Error bounds on the occupation of 2a₂″ in boron trifluoride

Boron trifluoride, BF₃, is trigonal planar, in the yz plane with one bond along z. It has B–F = 1.31 Å. Ĥ is the Coulomb Hamiltonian of 24 electrons (8 more are frozen) in 14 orbitals: 3a₁′² 2e′⁴ 4a₁′² 3e′⁴ 1a₂″² 4e′⁴ 1e″⁴ 1a₂′² of Hartree–Fock (RHF) in cc-pVDZ, and the lowest 2 of the 4 virtual combinations closest to the STO-3G space. Its rounded integrals define a finite-basis problem, not the continuum one. Energies are in mEh, with totals counted from E(RHF) = −323.201 Eh. The Fock levels are 3a₁′ −1690 (82% on F), 2e′ −1647 (85% on F), 4a₁′ −858 (85% on F), 3e′ −812 (84% on F), 1a₂″ −761 (79% on F), 4e′ −696 (100% on F), 1e″ −682 (100% on F), 1a₂′ −657 (100% on F), 2a₂″ 258 (80% on B) and 5a₁′ 492 (68% on B). Percentages are uncertified weights of orbitals on sets of like atoms and, below, of vectors in excitations i → a of the RHF determinant (only the largest are listed).

ψ is the lowest of 861 ¹A₁ states (in C₂v), and A is the occupation of 2a₂″, the number of electrons in that orbital. Operators are projected on these states. Enclose ⟨A⟩ in ψ from the means E, a and standard deviations σ, Δ of Ĥ, A in trial states φ: the normalized Møller–Plesset wavefunctions through a given order. A sharp floor under the second level may be used. Bounds are rounded outwards. Widths are taken from the printed bounds; other table entries, intermediate steps and diagnostics use unrounded values.

As an exception, ratios quoted in the text come from the printed numbers. Bounds on sin θ are rounded up, and the worst-case cos θ down.

The one-electron matrix of A has the rounded eigenvalues 0 (×13), 1. Filling the unrounded ones from either end with 12 pairs gives A₋ = 0 ≤ A ≤ A₊ = 2. The determinant is an eigenstate of A, with Δ = 0, and its σ² = 227² is 12% 4a₁′ 1a₂″ → 2a₂″ 5a₁′, 11% 3e′ 1e″ → 2a₂″ 5a₁′ and 9.3% 4e′ 1e″ → 2a₂″ 5a₁′. The second ¹A₁ level (91% 1e″ → 2a₂″), rounded down, is β = 558. A verified Cholesky factorization of Ĥ − β plus a rank-one term proves that only ψ lies below it (this step needs the whole matrix, and is not timed below).

Write ψ = φ cos θ + χ sin θ, with χ ⊥ φ. Any admixture of levels above β adds to the spread of φ's energy, so (Temple, Eckart) tan θ ≤ σ/(β − E), which for order 1 is 65.64/(558 + 21.2): at worst, sin θ = 0.113 and cos θ = 0.9935. If B ⪰ 0 has mean b in φ, Cauchy–Schwarz gives ⟨B⟩ ≥ ⟨ψ|B|φ⟩²/b ≥ (b cos θ − Δ sin θ)²/b for a positive bracket (Weinhold). Here a = 0.009 and Δ = 0.1154. For B = A the bracket is 0.009×0.9935 − 0.1154×0.113 = −0.004, which adds nothing to A₋. For B = 2 − A the bracket is 1.991×0.9935 − 0.1154×0.113 = 1.965, so ⟨A⟩ ≤ 2 − 1.965²/1.991 ≈ 0.06.

The same steps for each trial state, with the milliseconds taken to find it, give:
φ | dimension | ms | E | σ | a | Δ | sin θ ≤ | lower | upper
RHF | 1 | <0.1 | 0.0 | 227 | 0.000 | 0 | 0.377 | A₋ | 0.29
order 1 | 94 | 0.6 | −21.2 | 65.6 | 0.009 | 0.115 | 0.113 | A₋ | 0.060
order 2 | 861 | 1 | −23.0 | 25.1 | 0.010 | 0.122 | 0.0432 | 0.002 | 0.025
order 3 | 861 | 1 | −23.3 | 10.4 | 0.0121 | 0.133 | 0.0179 | 0.0078 | 0.0175
order 4 | 861 | 2 | −23.3 | 4.50 | 0.0126 | 0.135 | 0.00775 | 0.0105 | 0.0148
order 6 | 861 | 2 | −23.3 | 0.885 | 0.01293 | 0.137 | 0.00153 | 0.01251 | 0.01336
order 8 | 861 | 3 | −23.3 | 0.183 | 0.01299 | 0.137 | 0.000316 | 0.01290 | 0.01308

The width at order 8 is 1.4% of 0.0130, the distance from RHF's 0 to the uncertified true 0.0130.

Diagonalization (uncertified) gives E₀ = −23.32 and ⟨A⟩ = 0.012997, and locates the slack. For some of the trial states, the table compares the bound on sin θ that an exact E₀ would allow with the true value, and then shows what the error χ is made of and how much it changes ⟨A⟩:
φ | E − E₀ | Eckart's √((E − E₀)/(β − E₀)) | true sin θ | χ | cosine of χ and (A − a)φ | linear term, sin 2θ ⟨χ, Aφ⟩ | ⟨A⟩ − a
order 1 | 2.1 | 0.061 | 0.042 | 66% singles | 0.26 | 0.0025 | 0.0043
order 2 | 0.30 | 0.023 | 0.015 | 48% doubles | 0.68 | 0.0026 | 0.0028
order 3 | 0.048 | 0.0092 | 0.0064 | 59% singles | 0.49 | 0.00084 | 0.00088
order 4 | 0.0082 | 0.0038 | 0.0025 | 47% doubles | 0.66 | 0.00044 | 0.00045
order 6 | 0.00026 | 0.00067 | 0.00040 | 49% doubles | 0.61 | 6.7×10⁻⁵ | 6.7×10⁻⁵

At order 2, the bound on sin θ is 2.9 times the truth: it allows for an error only 581 above E₀, while the root-mean-square excitation is 1640.

With order 8's sin θ ≤ 0.000316, other observables are bounded too:
observable | range | RHF | a | Δ | lower | upper
quadrupole moment Θ_xx, ½Σq(3x² − r²) over all charges q, about the centre of nuclear charge (in ea₀²) | [−15.2, 7] | 3.3342 | 3.0954 | 3.05 | 3.0934 | 3.0974
electric field gradient at B, Σq(3x² − r²)/r⁵ over all other charges q, about that nucleus (in a.u.) | [−2.47, 0.51] | 0.2862 | 0.24647 | 0.444 | 0.24618 | 0.24675

Varying B–F, with new orbitals, order 8 gives:
B–F | β − E | σ | sin θ ≤ | range | a | Δ | lower | upper
1.10 Å | 780 | 0.0309 | 3.96×10⁻⁵ | [0, 2] | 0.010773 | 0.132 | 0.010763 | 0.010784
1.31 Å | 581 | 0.183 | 0.000316 | [0, 2] | 0.01299 | 0.137 | 0.01290 | 0.01308
1.50 Å | 456 | 2.80 | 0.00614 | [0, 2] | 0.0152 | 0.141 | 0.0135 | 0.0170
1.80 Å | 304 | 52.3 | 0.170 | [0, 2] | 0.02 | 0.158 | A₋ | 0.13
2.10 Å | 159 | 198 | 0.780 | [0, 2] | 0.03 | 0.224 | A₋ | 1.44

So ⟨A⟩ rises at each step up to 1.50 Å.